Barta's rule for the spin-1/2 XXZ model on two tetrahedra that share an edge

The bonds ⟨ij⟩ are 1–2, 1–3, 1–4, 2–3, 2–4, 3–4, 3–5, 3–6, 4–5, 4–6, 5–6. H = Σ J [SᵢˣSⱼˣ + SᵢʸSⱼʸ + Δ SᵢᶻSⱼᶻ], in the sector whose total Sᶻ is N below its maximum. Does Barta's rule, that E₀ ≥ min Hψ/ψ for positive ψ, apply to the lowest level E₀ of the sector named? Enclose that level.
  (a) N = 2; J = 4; Δ = 2; even under the site swap (1 2)(3 4)(5 6), even under the site swap (1 5)(2 6)(3 4) and even under the site swap (1 6)(2 5)(3 4)
  (b) N = 2; J = 16 on 1–2, 5–6 and 4 elsewhere; Δ = 4; even under the site swap (1 2)(3 4)(5 6), even under the site swap (1 5)(2 6)(3 4) and even under the site swap (1 6)(2 5)(3 4)

Bounds are rounded outwards (lower ones down, upper ones up). Percentages come from the rounded numbers as printed.

(a) The amplitudes (with their weights) are ψ₁ on ↓↓↑↑↑↑ (2), ψ₂ on ↓↑↓↑↑↑ (8), ψ₃ on ↓↑↑↑↓↑ (2), ψ₄ on ↓↑↑↑↑↓ (2), ψ₅ on ↑↑↓↓↑↑ (1). The weight w counts the configurations that share an amplitude, up to a sign. H is symmetric for the squared norm Σ wψ², and ⟨H⟩ = Σ wψ(Hψ)/Σ wψ². Now
  (Hψ)₁ = 6ψ₁ + 8ψ₂
  (Hψ)₂ = 2ψ₁ + 2ψ₂ + 2ψ₃ + 2ψ₄ + 2ψ₅
  (Hψ)₃ = 8ψ₂ − 2ψ₃ + 4ψ₄
  (Hψ)₄ = 8ψ₂ + 4ψ₃ − 2ψ₄
  (Hψ)₅ = 16ψ₂ − 10ψ₅
The rule needs every off-diagonal element of H to be negative or zero. Around ψ₃ → ψ₂ → ψ₄ → ψ₃ the elements are 8, 2, 4. An odd number are positive, and changing the signs of amplitudes keeps the elements' product. So they cannot all be made negative, and the rule does not apply.

For an upper bound, ψ = (1, −2, 1, 1, 12) has Hψ = (−10, 26, −14, −14, −152) and ⟨H⟩ = (−20 − 416 − 28 − 28 − 1824)/(2 + 32 + 2 + 2 + 144) = −1158/91 ≤ −12.7252. Yet (3, 2, 2, 2, 1) goes to (34, 20, 20, 20, 22), from which the rule would give the false E₀ ≥ 10.

Making every off-diagonal element negative can only lower E₀, as replacing ψ by |ψ| shows, and then the rule holds. That matrix maps (1, 1, 1, 1, 4) to (−2, −12, −14, −14, −56), so E₀ ≥ −14. Completing squares keeps the signs:
  ⟨ψ|H + 13|ψ⟩ = (1/3)(16ψ₂ + 3ψ₅)² + (2/19)(19ψ₁ + 8ψ₂)² + (2/11)(8ψ₂ + 11ψ₃ + 4ψ₄)² + (14/165)(8ψ₂ + 15ψ₄)² + (1032/95)ψ₂² ≥ 0,
so E₀ ≥ −13.

Hence −13 ≤ E₀ ≤ −12.7252, a gap of 10% of the trial energy's depth below the best unsymmetrized configuration (at −10). Numerically (uncertified) E₀ ≈ −12.7333, so the lower bound has 97% of the slack.

(b) Now
  (Hψ)₁ = 36ψ₁ + 8ψ₂
  (Hψ)₂ = 2ψ₁ + 6ψ₂ + 2ψ₃ + 2ψ₄ + 2ψ₅
  (Hψ)₃ = 8ψ₂ − 28ψ₃ + 16ψ₄
  (Hψ)₄ = 8ψ₂ + 16ψ₃ − 28ψ₄
  (Hψ)₅ = 16ψ₂ + 4ψ₅
Around ψ₃ → ψ₂ → ψ₄ → ψ₃ the elements are 8, 2, 16, so again the rule does not apply.

For an upper bound, ψ = (0, 0, 1, −1, 0) has Hψ = (0, 0, −44, 44, 0) and ⟨H⟩ = (−88 − 88)/(2 + 2) = −44. Yet (3, 3, 1, 1, 3) goes to (132, 34, 12, 12, 60), from which the rule would give the false E₀ ≥ 34/3.

With its off-diagonal elements made negative, H maps (1, 1, 11, 11, 1) to (28, −42, −492, −492, −12), so E₀ ≥ −492/11 ≥ −44.7273. Better,
  ⟨ψ|H + 44|ψ⟩ = (16/3)(ψ₂ + 3ψ₅)² + (8/5)(10ψ₁ + ψ₂)² + 8(ψ₂ + 2ψ₃ + 2ψ₄)² + (5776/15)ψ₂² ≥ 0,
so E₀ ≥ −44. The bounds meet, so E₀ = −44.